Density-matrix conditions for a seven-site cluster with 14 bonds in the attractive Hubbard model

The seven sites have one orbital each, and the 14 bonds are 1–2–3–4–5–6, 1–4, 1–5, 1–6, 1–7, 2–4, 2–6, 3–5, 3–6 and 3–7. The Hamiltonian is H = −t Σ hᵢⱼ + U Σ nᵢ↑nᵢ↓, where hᵢⱼ = Σσ (c†ᵢσ cⱼσ + h.c.) hops along a bond. Here t = 1 and U = −2, so energies are in units of t.

We bound E₀, the lowest energy of this finite lattice model with seven electrons and any spin, by minimizing ⟨H⟩ under conditions that every two-electron density matrix obeys. The dual solutions are verified in interval arithmetic.

Bounds are rounded outwards (lower ones down, upper ones up, after a tiny safety margin that can shift even round values). Gaps, gains and their percentages come from the printed numbers.

The one-electron levels are −4.169, −0.377, 0 (three times), 2 and 2.546, so seven free electrons leave an open shell, with three in the three orbitals at 0. The best determinant found gives E₀ ≤ −13.234 and a Lanczos vector of spin 1/2 over 1225 determinants gives E₀ ≤ −13.432, a correlation energy of 0.198.

Averaged over spin rotations and the 16 permutations of the sites that preserve H, the one- and two-electron density matrices have 114 distinct entries, which fix ⟨H⟩ and are tied by ⟨Σnᵢ⟩ = 7 and ⟨c†c(Σnᵢ − 7)⟩ = 0. Condition D asks for ⟨A†A⟩ ≥ 0 for every combination A of products cc, which gives blocks of 28 singlet and 21 triplet pairs. Alone, it lets all 21 electron pairs take the ground state of two electrons with the one-body terms divided by 6. That energy is at least −2.3250 for a singlet and −0.7577 for a triplet, so E₀ ≥ 21×(−2.3250) = −48.8250. This puts 4.06 electrons in one orbital.

Q does the same for c†c†, and G for c†c less a constant, with 49 charge and 49 spin operators. T1 and T2 ask for ⟨A†A + AA†⟩ ≥ 0 with A made of ccc or of c†cc, in which three-electron terms cancel; T2 has 343 spin-½ and 147 spin-3/2 operators. Symmetry splits the blocks further.

conditions | largest block | seconds | E₀ ≥ | gap/correlation energy
DQ | 10 | 0.06 | −42.001 | 14429%
DG | 13 | 0.08 | −14.068 | 321%
DQG | 13 | 0.09 | −14.060 | 317%
DQG + T1 | 22 | 0.1 | −13.952 | 263%
DQG + T2 terms within a bond | 21 | 0.1 | −14.060 | 317%
DQG + T2 terms on any two sites | 33 | 0.2 | −14.046 | 310%
DQG + T1 + T2 | 69 | 0.6 | −13.891 | 232%
DQG at Sᶻ = ½, without the spin average | 25 | 0.2 | −13.605 | 87%

The optima found violate the missing conditions by these lowest eigenvalues, for A with a unit vector of coefficients over distinct products of spin orbitals.

optimum | Q (singlet, triplet) | G (charge, spin) | T1 (spin ½, 3/2) | T2 (spin ½, 3/2)
D | −1.4, −1.4 | −4.4, −10 | −1.8, −1.8 | −10, −10
DQ | imposed | ≈ 0, −2.5 | −0.50, −0.50 | −2.5, −2.5
DG | −0.024, −0.0099 | imposed | −0.11, −0.12 | −0.046, −0.024
DQG | imposed | imposed | −0.11, −0.12 | −0.028, −0.020
DQG + T1 | imposed | imposed | imposed | −0.023, −0.016

A most violated T2 operator at the DQG optimum has 0.02%, 52.69% and 47.29% of its weight on one, two and three sites. Of the 0.169 that T1 and T2 gain together, T1 alone brings 64% and T2 within bonds 0%. Taking one block out of DQG lowers its unrounded bound by 27.940 for G's spin block, 0.029 for G's charge block, 0.021 for D's singlets, 0.005 for Q's singlets and 0.003 for D's triplets, and by under 0.001 for Q's triplets. Some of the uncertified optimal moments compare with the symmetry-averaged trial state's as follows.

moment | DQ | DQG | all five | trial state
⟨n₁⟩ | 1.000 | 0.805 | 0.969 | 0.880
⟨n₂⟩ | 1.000 | 0.920 | 0.921 | 0.879
⟨n₇⟩ | 1.000 | 1.711 | 1.378 | 1.725
⟨n₁↑n₁↓⟩ | 3.000 | 0.278 | 0.351 | 0.165
⟨n₂↑n₂↓⟩ | 3.000 | 0.340 | 0.340 | 0.307
⟨n₇↑n₇↓⟩ | 3.000 | 0.766 | 0.605 | 0.759
⟨h₁₂⟩ | 0.000 | 0.537 | 0.548 | 0.545
⟨h₁₇⟩ | 0.000 | 0.770 | 0.718 | 0.789
⟨h₂₄⟩ | 0.000 | 0.714 | 0.684 | 0.714
⟨S₁·S₂⟩ | 0.000 | −0.025 | −0.027 | −0.024
⟨S₁·S₇⟩ | 0.000 | −0.047 | −0.045 | −0.042
⟨S₂·S₄⟩ | 0.000 | −0.040 | −0.041 | −0.044
natural occupation 3 | 1.000 | 1.067 | 1.149 | 1.000
natural occupation 4 | 1.000 | 1.067 | 1.086 | 0.990
natural occupation 5 | 1.000 | 0.854 | 1.086 | 0.990

As U varies, the first three rungs give these lower bounds.

U | best determinant | trial spin | E₀ ≤ | DQ | DG | DQG | last gap/correlation energy
−4 | −17.683 | 1/2 | −18.295 | −84.001 | −19.717 | −19.695 | 229%
1 | −7.642 | 1/2 | −7.700 | −7.886 | −7.789 | −7.748 | 83%
2 | −6.305 | 1/2 | −6.517 | −7.058 | −6.859 | −6.694 | 83%
4 | −4.246 | 1/2 | −4.762 | −5.995 | −5.506 | −5.267 | 98%
8 | −2.409 | 1/2 | −2.941 | −4.725 | −3.868 | −3.661 | 135%
16 | −1.241 | 1/2 | −1.656 | −3.396 | −2.379 | −2.225 | 137%